Is there a bond in the 13qπ state of FH⁹⁺?

An electron in ℝ³ has H = −½Δ − 9/r_A − 1/r_B in atomic units, with A and B fixed R apart. In ξ = (r_A+r_B)/R and η = (r_B−r_A)/R, the level that becomes 13q in the united atom, 13qπ, has axial angular momentum m = 1, no node in ξ and 11 nodes in η. With its energy E(R), does W = E + 9/R have a well, or dip under its limit at infinite R?

Bounds are rounded outwards (lower ones down, upper ones up), with the well's depth rounded down and distances after "good to" up. The percentage comes from the printed numbers.

The levels 2pπ, 3dπ, … differ only in η nodes and never cross. At large R the first 11 go to A's n = 2 to 12, so 13qπ ends at −81/338 on A, with n = 13 and parabolic numbers n₁ = 0, n₂ = 11. There W ≈ −0.2396 + 8/R − 143/(6R²) − 5239/(9R³) (uncertified), which repels at long range through the charges 1 and 8 of the fragments.

With E = −2p²/R², 2r_Ar_B(H−E) is the sum of X = −∂(ξ²−1)∂ + 1/(ξ²−1) + p²(ξ²−1) − 10Rξ on ξ > 1 and Y = −∂(1−η²)∂ + 1/(1−η²) + p²(1−η²) − 8Rη on |η| < 1. X's lowest eigenvalue α and Y's twelfth β grow with p and cancel at the level, so 13qπ lies above a trial energy exactly when α + β > 0 there. On Laguerre and Legendre series, X and Y are diagonal plus a sum of squares. Dropping the squares beyond a cut gives exact floors under α and β, and zeroing the coefficients beyond it gives ceilings.
An uncertified scan of the curve suggests three distances, and their energies the trial value W = −0.1255, where p² = 4.5R + 0.06275R²:
R = 40, p² ≈ 280.40: α ≥ −360 and β ≥ 372, so α + β ≥ 12.
R = 50, p² ≈ 381.88: α ≤ −449.83 and β ≤ 449.77, so α + β ≤ −0.06.
R = 60, p² ≈ 495.90: α ≥ −540.13 and β ≥ 540.24, so α + β ≥ 0.11.
So W is under −0.1255 at 50 but above it at 40 and 60, and has a minimum between. Shorter cuts at N Laguerre and L Legendre terms show how many that takes:
N | L | W(40) ≥ | W(50) ≤ | W(60) ≥ | well? | time
2 | 21 | −0.29909 | −0.08827 | −1.29318 | undecided | 20 ms
2 | 24 | −0.18830 | −0.10903 | −0.63845 | undecided | 20 ms
3 | 27 | −0.11314 | −0.12554 | −0.27094 | undecided | 40 ms
3 | 30 | −0.11043 | −0.12561 | −0.16523 | undecided | 30 ms
3 | 33 | −0.11038 | −0.12561 | −0.12670 | undecided | 40 ms
4 | 33 | −0.10797 | −0.12565 | −0.12527 | yes | 40 ms

Closer triples narrow it. W(48) is at least 0.0011 under W(46) and 0.00012 under W(50). W(47.4) is at least 5.4×10⁻⁶ under W(47.2) and 2.2×10⁻⁶ under W(47.6). W(47.42) is at least 5.1×10⁻⁸ under W(47.4) and 1.8×10⁻⁸ under W(47.44). So a minimum lies within 0.02 of 47.42, where W ≤ −0.125798.

Here are more enclosures along 13qπ. The kinetic energy T, and W's slope, which the virial theorem gives as −(W+T)/R from unrounded values, are uncertified.
R | E | W + 81/338 | T | slope
28 | [−0.3522, −0.3521] | [0.2088, 0.2090] | 0.383 | −0.013
38 | [−0.3383, −0.3382] | [0.1381, 0.1383] | 0.236 | −0.0035
48 | [−0.31329, −0.31328] | [0.11385, 0.11387] | 0.123 | 5.2×10⁻⁵
59 | [−0.27782, −0.27781] | [0.11436, 0.11438] | 0.124 | 2.5×10⁻⁵
64.6 | [−0.26450, −0.26449] | [0.11446, 0.11448] | 0.132 | −0.00010
76 | [−0.2590, −0.2589] | [0.0990, 0.0992] | 0.230 | −0.0012
120 | [−0.2501, −0.2500] | [0.0645, 0.0647] | 0.237 | −0.00052

To cover the gaps between these points, note that the product RE falls as R grows, with slope −T. So a floor under E at R keeps W ≥ −0.1263 inwards as far as (RE + 9)/(−0.1263):
E(64.6) ≥ −0.2645 gives RW ≥ −8.0867, good to 64.03.
E(64.03) ≥ −0.2658 gives RW ≥ −8.019174, good to 63.5.
E(63.5) ≥ −0.267 gives RW ≥ −7.9545, good to 62.99.
E(62.99) ≥ −0.2681 gives RW ≥ −7.887619, good to 62.46.
E(62.46) ≥ −0.2693 gives RW ≥ −7.820478, good to 61.92.
E(61.92) ≥ −0.2706 gives RW ≥ −7.755552, good to 61.41.
E(61.41) ≥ −0.2718 gives RW ≥ −7.691238, good to 60.9.
E(60.9) ≥ −0.2731 gives RW ≥ −7.63179, good to 60.43.
E(60.43) ≥ −0.2742 gives RW ≥ −7.569906, good to 59.94.
E(59.94) ≥ −0.2755 gives RW ≥ −7.51347, good to 59.49.
In all, 62 steps reach 0, the shortest 0.18 long at R = 47.7. W ≥ −0.1259 takes 141 steps (2.8 s). W ≥ −0.125815 takes 303 steps (7.0 s).

So the least W for R ≤ 64.6 is in [−0.125815, −0.125798], a gap of 2.7% of the depth 0.000625 that comes next. Leaving the well outwards costs at least 0.000625 hartree, as W(64.6) ≥ −0.125173. Its bottom is at least 0.11 above −81/338, so this well is only metastable.